The Neumann gap of a polyomino of 16 squares

· · · A · · · ·
· · · B · C · ·
· · · D E F · ·
· · · G · H I J
K L M N O P · ·

With ∂ψ/∂n = 0 on the boundary of these 16 unit squares, the continuum −∇² has λ₁ = 0. Bound λ₂. Where does the comparison with a graph lose?

Bounds are rounded outwards (lower ones down, upper ones up). Widths come from the printed bounds.

Let m be the mean of ψ on a square. Over adjacent pairs, Σ(m − m′)² ≤ ∫|∇ψ|², and the variance within the squares is at most ∫|∇ψ|²/π². Adding the variances between and within them gives 1/λ₂ ≤ 1/a + 1/π², where a is the gap of the squares' graph Laplacian.

Dropping OP leaves a tree. Join every pair of squares by its path. By Cauchy–Schwarz, 16/a is at most the largest total length of the paths through one link.

link | smaller side | sizes | each side's summed distances to it | total length
DE | CEFHIJP | 7, 9 | 15, 21 | 7×9 + 9×15 + 7×21 = 345
DG | GKLMNO | 6, 10 | 12, 25 | 6×10 + 10×12 + 6×25 = 330
EF | CFHIJP | 6, 10 | 9, 30 | 6×10 + 10×9 + 6×30 = 330
GN | KLMNO | 5, 11 | 7, 35 | 5×11 + 11×7 + 5×35 = 307
FH | HIJP | 4, 12 | 4, 41 | 4×12 + 12×4 + 4×41 = 260
MN | KLM | 3, 13 | 3, 47 | 3×13 + 13×3 + 3×47 = 219
LM | KL | 2, 14 | 1, 60 | 2×14 + 14×1 + 2×60 = 162
HI | IJ | 2, 14 | 1, 54 | 2×14 + 14×1 + 2×54 = 150
BD | AB | 2, 14 | 1, 40 | 2×14 + 14×1 + 2×40 = 122
KL | K | 1, 15 | 0, 74 | 15 + 74 = 89
IJ | J | 1, 15 | 0, 68 | 15 + 68 = 83
HP | P | 1, 15 | 0, 56 | 15 + 56 = 71
AB | A | 1, 15 | 0, 54 | 15 + 54 = 69
NO | O | 1, 15 | 0, 52 | 15 + 52 = 67
CF | C | 1, 15 | 0, 48 | 15 + 48 = 63

So a ≥ 16/345 and λ₂ ≥ 0.0461. The full Laplacian has the diagonal (1, 2, 1, 3, 2, 3, 2, 3, 2, 1, 1, 2, 2, 3, 2, 2). With 0.138 taken off it, the pivots are 0.862, 0.702, 0.862, 1.44, 1.17, 0.844, 0.330, 0.164, −4.22, 1.10, 0.862, 0.702, 0.437, 1.18, 1.02, 0.030. Only I's is negative, so a > 0.138 and λ₂ ≥ 0.136. From above, try a bilinear ψ with these corner values:

 ·  ·  · −7 −7  ·  ·  ·  ·
 ·  ·  · −6 −6 −7 −7  ·  ·
 ·  ·  · −5 −5 −6 −7  ·  ·
 ·  ·  · −1 −2 −6 −7 −9 −9
24 22 16  6  2 −3 −6 −9 −9
24 22 16  9  2 −2 −4  ·  ·

Summed from A to P, ∫|∇ψ|² = (6 + 6 + 4 + 76 + 60 + 6 + 228 + 52 + 40 + 0 + 24 + 216 + 456 + 204 + 124 + 52)/6 = 259, ∫ψ² = (1524 + 1092 + 1642 + 418 + 840 + 1524 + 168 + 1114 + 2182 + 2916 + 19056 + 13104 + 5196 + 912 + 64 + 532)/36 = 4357/3 and ∫ψ = 1/4. Without its mean, ψ gives λ₂ ≤ 0.179. On triangles of diameter h, Crouzeix–Raviart elements with Liu's correction, and conforming linear ones, give these lower and upper bounds:

h | edges | lower | upper | width/upper | time
1 | 112 | 0.148 | 0.178 | 17% | 6 ms
1/2 | 416 | 0.155 | 0.168 | 7.7% | 10 ms
1/4 | 1600 | 0.1592 | 0.1639 | 2.9% | 30 ms
1/8 | 6272 | 0.1605 | 0.1624 | 1.2% | 0.2 s (also bounding λ₃ to λ₆)

Test each step on an accurate normalized trial state, of energy 0.1615 (uncertified). Its Σ(m − m′)² is 0.140, which is 87% of that energy. Its means carry 98.7% of the norm, and their Rayleigh quotient on the graph is 0.142, against a ≈ 0.138. The largest jumps in m are 0.19 at MN, 0.17 at LM, 0.13 at NO and 0.11 at DG.